BHe⁶⁺ at a bond length of 4, lowest δ state: a lower bound from the local energy, built term by term

An electron moves around two fixed nuclei on the z axis: A, of charge 5, at z = −2, and B, of charge 2, at z = 2. The boron nucleus is A, not B. The electron's distances are a from A and b from B. E is the lowest level with angular momentum 2 about the z axis. In atomic units, without the constant Coulomb energy between A and B,
  H = −∇²/2 + V, with V = −5/a − 2/b.
A large variational calculation gives E ≈ −1.85881 (computed), and the continuum for this symmetry starts at 0. The task is to prove a lower bound without a basis set.

The configurations are |a − b| ≤ 4 ≤ a + b. Let c = (a² + b² − 16)/(2ab), the cosine of the angle between the directions to A and B. The lowest state is unique and has no nodes beyond those that its symmetry forces, so it is χ times a function of a and b, where χ = (x + iy)². As ∇²χ = 0, ∇²(χf) = χΔf, where Δf = ∇²f + 2∇χ·∇f/χ. Then
  |∇a|² = 1, |∇b|² = 1, ∇a·∇b = c, Δa = 6/a, Δb = 6/b.

The local energy of φ = χ exp(−S) is
  W = Hφ/φ = V + ΔS/2 − |∇S|²/2.
For any state ψ of this form, integration by parts gives ⟨ψ|H − W|ψ⟩ = ∫|∇ψ − ψ∇φ/φ|²/2 ≥ 0, so E ≥ inf W (Barta's inequality). Here S must be finite inside the region. It may have cusps, but no kink across a surface, which would add a delta function to W. W is concave in the coefficients of S, so optimizing them is a convex problem with one constraint for each configuration, and only a few constraints are active. Adding a multiple of f to S changes W at the rate Δf/2 − ∇S·∇f. It can raise the best bound by at most its coefficient times the sum of these rates, weighted by the active constraints' Lagrange multipliers. Limits are for ε → 0⁺. Where W diverges, the constraint is that its leading coefficient is not negative, and the rates are those of that coefficient. The rates use the printed coefficients. Multipliers and optimized values are only computed. The multipliers add up to 1, apart from those where W diverges, and negligible ones are left out. “Proved” means that W ≥ the bound, with its denominators cleared, was verified rigorously for all configurations by Bernstein subdivision. Proved bounds are rounded down, and the gaps and their percentages come from the bounds and E as printed.

Start with S = αa + βb, for which
  W = (3α − 5)/a + (3β − 2)/b − α²/2 − β²/2 − αβc.
With β = 0.67 and α = 1.67, E ≥ −2.74 is proved, which leaves a gap of 0.88 to the computed E.
At the optimum, the active constraints are:
  (1) a = 2, b = 6 (on the axis, on the side of A): W = −α²/2 − αβ − β²/2 + 3α/2 + β/2 − 17/6, multiplier 1
  (2) a = 4 + ε, b = ε (at B): εW → 3β − 2, multiplier 0.61
  (3) a = ε, b = 4 + ε (at A): εW → 3α − 5, multiplier 0.28
Constraint (1) lies on a = b − 4, where
  W = (3β − 2)/b − (α + β)²/2 + (3α − 5)/(b − 4).

Each new term comes from a scan of simple ones, with constants sized from the variational wave function. Every candidate in turn is added, with all the coefficients roughly optimized, and one is picked by how much of the gap it closes, with a penalty for a long Δf. The other candidates shown are sampled afterwards, favouring those that gain, but leaving out any that beat it or nearly tie. Pairs of the candidates shown are tried too, though some may be skipped. A pair is kept only if it looks clearly better than those tried that include the term picked and have no tiny coefficient. The search also tries dropping a term that it added earlier, or changing any constant in it. These tries are reported only when they are adopted.

Round 1. About 55 candidates are tried for a term γf, including these:
  f = ln(a + b), Δf = 6/(a(a + b)) + 6/(b(a + b)) − 2(1 + c)/(a + b)².
  f = ln(2 + b), Δf = 6/(b(2 + b)) − 1/(2 + b)².
  f = b²/(5 + b), Δf = 14/(5 + b) − 10b/(5 + b)² + 2b²/(5 + b)³.
  f = ln(20 + (a − b)²), Δf = 12(a − b)/(a(20 + (a − b)²)) − 12(a − b)/(b(20 + (a − b)²)) + 4(1 − c)/(20 + (a − b)²) + 8(a − b)²(c − 1)/(20 + (a − b)²)².
  f = (a − b)⁴, Δf = 24(a − b)³/a − 24(a − b)³/b + 24(1 − c)(a − b)².
One more from the sample is left out, because its weighted sum of rates is unreliable.
With all the coefficients optimized again:
  f | rates at (1), (2), (3) | weighted sum | best γ | bound
  ln(a + b) | −0.37, 0.75, 0.75 | 0.30 | no gain (meaning under about 1% of what is left to gain)
  ln(2 + b) | −0.24, 1.5, 0 | 0.68 | no gain
  b²/(5 + b) | −1.4, 0, 0 | −1.4 | no gain
  ln(20 + (a − b)²) | −0.22, −0.67, −0.67 | −0.82 | −1.3 | −1.89
  (a − b)⁴ | −260, −770, −770 | −950 | −0.0018 | −1.96
Keep ln(20 + (a − b)²), so that S = αa + βb + γ ln(20 + (a − b)²).
With γ = −1.3, β = 0.4 and α = 1.4, E ≥ −1.89 is proved, which leaves a gap of 0.031.
At the optimum, the active constraints are:
  (1) a = 2, b = 4 (on the side of A): multiplier 0.85
  (2) a = 1, b = 5 (on the axis, on the side of A): W = −α²/2 − αβ − β²/2 + 3α + 3β/5 − 8γ/15 − 27/5, multiplier 0.13
  (3) a = 5, b = 1 (on the axis, on the side of B): W = −α²/2 − αβ − β²/2 + 3α/5 + 3β − 8γ/15 − 3, multiplier 0.02
Constraint (3) lies on a = 4 + b, where
  W = (9β − 2γ − 6)/(3b) − (α + β)²/2 + (9α + 2γ − 15)/(3(4 + b)).

Round 2. About 55 candidates are tried for a term δf, including these:
  f = a/(10 + b), Δf = 6/(a(10 + b)) − 6a/(b(10 + b)²) − 2c/(10 + b)² + 2a/(10 + b)³.
  f = 1/(a + b), Δf = −6/(a(a + b)²) − 6/(b(a + b)²) + 4(1 + c)/(a + b)³.
  f = ln(a + b).
  f = (a − b)³, Δf = −18a²/b + 66a + 18b²/a − 66b − 12ac + 12bc.
  f = (a − b)²/(2 + (a − b)²), Δf = 4(32 − 62a² + 124ab − 62b² − 3a⁴ + 12a³b − 18a²b² + 12ab³ − 3b⁴)/(ab(2 + a² − 2ab + b²)³).
  f = ln(2 + a + b), Δf = 6/(a(2 + a + b)) + 6/(b(2 + a + b)) − 2(1 + c)/(2 + a + b)².
With all the coefficients optimized again:
  f | rates at (1), (2), (3) | weighted sum | best δ | bound
  a/(10 + b) | −0.014, 0.081, −0.16 | −0.0046 | −1.9 | −1.883
  1/(a + b) | 0.012, 0.019, 0.019 | 0.013 | 0.58 | −1.882
  ln(a + b) | −0.035, −0.056, −0.056 | −0.038 | −0.24 | −1.880
  (a − b)³ | −12.9, 115, −115 | 1.7 | no gain
  (a − b)²/(2 + (a − b)²) | −0.067, −0.12, −0.12 | −0.075 | −0.084 | −1.883
  ln(2 + a + b) | −0.020, −0.031, −0.031 | −0.022 | −0.48 | −1.879
Keep ln(2 + a + b), so that S = αa + βb + γ ln(20 + (a − b)²) + δ ln(2 + a + b).
With δ = −0.48, γ = −1.3, β = 0.464 and α = 1.458, E ≥ −1.88 is proved, which leaves a gap of 0.021.
At the optimum, the active constraints are:
  (1) a = 2.21, b = 4.23 (on the side of A): multiplier 0.99
  (2) a = 1, b = 3 (between A and B, on the side of A): multiplier 0.008
  (3) a = 5.3, b = 1.3 (on the axis, on the side of B): multiplier 0.002
  (4) a = ε, b = 4 + ε (at A): εW → 3α − 2γ/3 + δ/2 − 5, multiplier 0.11
  (5) a = 4 + ε, b = ε (at B): εW → 3β − 2γ/3 + δ/2 − 2, multiplier 0.015
Constraint (2) lies on a = 2 + 0.5ℓ, b = 2 − 0.5ℓ for some ℓ, where
  W = 4γ/(20 + ℓ²) + 12γℓ/((20 + ℓ²)(4 + ℓ)) − 12γℓ/((20 + ℓ²)(4 − ℓ)) − 8γℓ²/(20 + ℓ²)² + (6α + δ − 10)/(4 + ℓ) + (6β + δ − 4)/(4 − ℓ) − (α − β + 4γℓ/(20 + ℓ²))²/2.

Round 3. About 50 candidates are tried for a term ηf, including these:
  f = ln(5 + b²), Δf = 14/(5 + b²) − 4b²/(5 + b²)².
  f = (a − b)²/(2 + (a − b)²).
  f = ln(2 + (a − b)²), Δf = 12(a − b)/(a(2 + (a − b)²)) − 12(a − b)/(b(2 + (a − b)²)) + 4(1 − c)/(2 + (a − b)²) + 8(a − b)²(c − 1)/(2 + (a − b)²)².
  f = ln(50 + b²), Δf = 14/(50 + b²) − 4b²/(50 + b²)².
  f = 1/(a + b).
With all the coefficients optimized again:
  f | rates at (1), (2), (3), (4), (5) | weighted sum | best η | bound
  ln(5 + b²) | −0.049, 1.0, 0.27, 0, 0 | −0.040 | no gain
  (a − b)²/(2 + (a − b)²) | −0.059, −0.18, −0.086, −0.15, −0.15 | −0.079 | −0.083 | −1.8728
  ln(2 + (a − b)²) | 0.10, 0.35, −0.77, −1.3, −1.3 | −0.062 | −0.029 | −1.8780
  ln(50 + b²) | −0.0013, 0.26, 0.043, 0, 0 | 0.00088 | no gain
  1/(a + b) | 0.020, −0.25, 0.031, −0.19, −0.19 | −0.0059 | −0.094 | −1.8785
Keep (a − b)²/(2 + (a − b)²), so that S = αa + βb + γ ln(20 + (a − b)²) + δ ln(2 + a + b) + η(a − b)²/(2 + (a − b)²).
With η = −0.083, δ = −0.48, γ = −1.28, β = 0.4584 and α = 1.459, E ≥ −1.8735 is proved, which leaves a gap of 0.015.
At the optimum, the active constraints are:
  (1) a = 2.3, b = 4.2 (on the side of A): multiplier 0.6
  (2) a = 1.2, b = 5.2 (on the axis, on the side of A): multiplier 0.21
  (3) a = 1.05, b = 2.95 (between A and B, on the side of A): multiplier 0.1
  (4) a = 2.97, b = 3.44 (on the side of A): multiplier 0.09
  (5) a = 4 + ε, b = ε (at B): εW → 3β − 2γ/3 + δ/2 − 4η/27 − 2, multiplier 0.0071

Round 4. About 45 candidates are tried for a term ζf, including these:
  f = a²/(2 + a), Δf = 14/(2 + a) − 10a/(2 + a)² + 2a²/(2 + a)³.
  f = ln(4.5 + a − b), Δf = 6/(a(4.5 + a − b)) − 6/(b(4.5 + a − b)) + 2(c − 1)/(4.5 + a − b)².
  f = ln(5 + (a − b)²), Δf = 12(a − b)/(a(5 + (a − b)²)) − 12(a − b)/(b(5 + (a − b)²)) + 4(1 − c)/(5 + (a − b)²) + 8(a − b)²(c − 1)/(5 + (a − b)²)².
  f = b²/(10 + b), Δf = 14/(10 + b) − 10b/(10 + b)² + 2b²/(10 + b)³.
  f = (a − b)²/(20 + (a − b)²), Δf = 40(320 − 188a² + 376ab − 188b² − 3a⁴ + 12a³b − 18a²b² + 12ab³ − 3b⁴)/(ab(20 + a² − 2ab + b²)³).
With all the coefficients optimized again:
  f | rates at (1), (2), (3), (4), (5) | weighted sum | best ζ | bound
  a²/(2 + a) | −0.253, 0.547, 0.942, −0.431, 0 | 0.018 | no gain
  ln(4.5 + a − b) | −0.23, 3.8, −0.71, −0.24, −0.35 | 0.56 | 0.014 | −1.8687
  ln(5 + (a − b)²) | 0.17, −0.73, 0.55, 0.41, −1.1 | 0.033 | 0.068 | −1.8717
  b²/(10 + b) | 0.0119, −0.667, 1.04, 0.140, 0 | −0.016 | no gain
  (a − b)²/(20 + (a − b)²) | 0.064, −0.24, 0.20, 0.11, −0.37 | 0.015 | 0.25 | −1.8707
Keep ln(4.5 + a − b), so that S = αa + βb + γ ln(20 + (a − b)²) + δ ln(2 + a + b) + η(a − b)²/(2 + (a − b)²) + ζ ln(4.5 + a − b).
With ζ = 0.014, η = −0.093, δ = −0.49, γ = −1.24, β = 0.4701 and α = 1.4465, E ≥ −1.8691 is proved, which leaves a gap of 0.010.
At the optimum, the active constraints are:
  (1) a = 2.06, b = 4.39 (on the side of A): multiplier 0.85
  (2) a = 3.03, b = 3.45 (on the side of A): multiplier 0.11
  (3) a = 0.2, b = 3.8 (between A and B, on the side of A): multiplier 0.02
  (4) a = 0.85, b = 3.15 (between A and B, on the side of A): multiplier 0.02
  (5) a = 4 + ε, b = ε (at B): εW → 3β − 2γ/3 + δ/2 − 6ζ/17 − 4η/27 − 2, multiplier 0.011

Round 5. About 40 candidates are tried for a term κf, including these:
  f = 1/(a + b).
  f = ln(50 + b²).
  f = ab/(5 + a + b), Δf = 6a/(b(5 + a + b)) + 6b/(a(5 + a + b)) + 2c/(5 + a + b) − 2a(4 + c)/(5 + a + b)² − 2b(4 + c)/(5 + a + b)² + 4ab(1 + c)/(5 + a + b)³.
  f = ln(2 + (a − b)²).
  f = (a − b)³.
With all the coefficients optimized again:
  f | rates at (1), (2), (3), (4), (5) | weighted sum | best κ | bound
  1/(a + b) | 0.020, 0.018, −0.99, −0.28, −0.19 | −0.0085 | −0.089 | −1.8684
  ln(50 + b²) | −0.014, 0.031, 0.29, 0.27, 0 | 0.0027 | no gain
  ab/(5 + a + b) | −0.11, −0.11, 5.5, 0.69, 1.3 | 0.033 | no gain
  ln(2 + (a − b)²) | −0.017, 0.87, −5.5, −0.016, −1.3 | −0.043 | −0.051 | −1.8678
  (a − b)³ | −9.6, −2.3, 390, −33, −140 | −2.8 | −0.0014 | −1.8664
Keep (a − b)³, so that S = αa + βb + γ ln(20 + (a − b)²) + δ ln(2 + a + b) + η(a − b)²/(2 + (a − b)²) + ζ ln(4.5 + a − b) + κ(a − b)³.
With κ = −0.0014, ζ = 0.08, η = −0.058, δ = −0.49, γ = −1.12, β = 0.4407 and α = 1.474, E ≥ −1.8666 is proved, which leaves a gap of 0.0078.

In all, S = 1.474a + 0.4407b − 1.12 ln(20 + (a − b)²) − 0.49 ln(2 + a + b) − 0.058(a − b)²/(2 + (a − b)²) + 0.08 ln(4.5 + a − b) − 0.0014(a − b)³
gives E ≥ −1.8666. The gap is 0.88% of the first one, and 0.42% of the binding energy. Optimized, all the terms give −1.8664, and leaving out one that was added earlier would give:
  without ln(20 + (a − b)²): −1.925
  without ln(2 + a + b): −1.8767
  without (a − b)²/(2 + (a − b)²): −1.8687
  without ln(4.5 + a − b): −1.8711